Gap of an XYZ ferromagnet at its factorizing field on the stack of kagome layers

Spins ½ sit on the stack of kagome layers (each site has 4 in-plane bonds and 2 interlayer bonds). H sums a term h over the bonds: P + Q on in-plane bonds and (1/2)P + (1/2)Q on interlayer bonds, where P projects on 2|↑↑⟩ − 3|↓↓⟩ and Q on the singlet. Bound the least nonzero level Δ in the limit of large tori.

All bounds are rounded outwards (lower ones down, upper ones up). The percentage width comes from the printed bounds.

In Pauli matrices, h = 1/2 − (25/52)XX′ − (1/52)YY′ − (5/52)(Z + Z′) on in-plane bonds and h = 1/4 − (25/104)XX′ − (1/104)YY′ − (5/104)(Z + Z′) on interlayer bonds. The two uniform products of |↑⟩ ± (√6/3)|↓⟩ have zero energy, and overlap by 1/5 per site. This H also governs the second moments of a random circuit of Haar gates on sites of dimension 5.

Upper bounds. Call one ground state's spin 0 and the orthogonal spin 1. Then h on in-plane bonds gives 01 the energy 25/26 and 11 the energy 1/13, with amplitude −1/26 for 01 ↔ 10 and −√6/13 for 01 ↔ 11; h on interlayer bonds gives 01 the energy 25/52 and 11 the energy 1/26, with amplitude −1/52 for 01 ↔ 10 and −√6/26 for 01 ↔ 11. Waves of a few flips become orthogonal to both ground states on large tori. One flip spread evenly over all sites costs 4 × 12/13 + 2 × 6/13 = 60/13. The normalized uniform waves of one flip, two on in-plane bonds and two on interlayer bonds have the matrix [[60/13,−4√3/13,−√6/13], [−4√3/13,100/13,0], [−√6/13,0,113/13]], whose lowest level gives Δ ≤ 4.52. Bloch waves of all configurations within 1 move of one flip (12 per cell, 0.02 s) give 4.52, and 97.1% of the best one's weight is on single flips. Allowing up to 4 moves gains nothing in the first 3 digits.

Lower bounds come from H² ≥ γH. In H², products of disjoint bonds are ≥ 0, and adjacent ones obey {h,h′} ≥ −c(h + h′), with c set by the worse parity sector of three spins:
in-plane then in-plane, on ↑↑↑, ↓↓↑, ↓↑↓, ↑↓↓: h + h′ = [[16,−12,0,−12], [−12,31,−13,0], [0,−13,26,−13], [−12,0,−13,31]]/26, {h,h′} = [[128,−252,312,−252], [−252,468,−403,313], [312,−403,338,−403], [−252,313,−403,468]]/676, c = 5/26
in-plane then interlayer, on ↑↑↑, ↓↓↑, ↓↑↓, ↑↓↓: h + h′ = [[24,−24,0,−12], [−24,49,−13,0], [0,−13,39,−26], [−12,0,−26,44]]/52, {h,h′} = [[128,−252,312,−252], [−252,468,−403,313], [312,−403,338,−403], [−252,313,−403,468]]/1352, c = 5√2/52 ≤ 0.136
interlayer then interlayer, on ↑↑↑, ↓↓↑, ↓↑↓, ↑↓↓: h + h′ = [[16,−12,0,−12], [−12,31,−13,0], [0,−13,26,−13], [−12,0,−13,31]]/52, {h,h′} = [[128,−252,312,−252], [−252,468,−403,313], [312,−403,338,−403], [−252,313,−403,468]]/2704, c = 5/52
Also h² = h on in-plane bonds and h² = (1/2)h on interlayer bonds. So the weakest bonds, the interlayer ones, are left with γ = 1/2 − 8 × 0.136 − 2 × 5/52 ≈ −0.78, which proves nothing.

Knabe's argument squares the star of bonds at each site, which counts each adjacent pair once and each h² twice. The star of 6 has gap ≥ 0.478. Then the weakest bonds, the in-plane ones, are left with γ = 0.478 + 0.478 − 1 ≈ −0.044, which proves nothing.
The triangles of bonds have gap 21/13. Square each instead, correct the count of h², and pay c for the adjacent pairs left over. Then the weakest bonds, the interlayer ones, are left with γ = 1/2 − 8 × 0.136 − 2 × 5/52 ≈ −0.78, which proves nothing.

A semidefinite program instead splits H² − γH, sharing out its nearby products and each P and Q among clusters so that every cluster's operator is ≥ 0:
clusters added | shapes so far | unknown weights | Δ ≥ | seconds
three connected sites | 4 | 10 | fails (≈ −0.21) | 0.02
a site with its neighbours and all their mutual bonds | 5 | 24 | 0.455 | 0.1
loops of 3, 4 and 6 sites | 7 | 36 | 2.02 | 0.2
all connected sets of 4 | 19 | 122 | 2.02 | 0.3
all connected sets of 5 | 64 | 701 | 2.23 | 2
two loops with a common bond, up to 7 sites | 68 | 765 | 4.30 | 2
Without the products of disjoint bonds, the last row would give 0.455.

So 4.30 ≤ Δ ≤ 4.52, a width of 4.9% of the upper bound.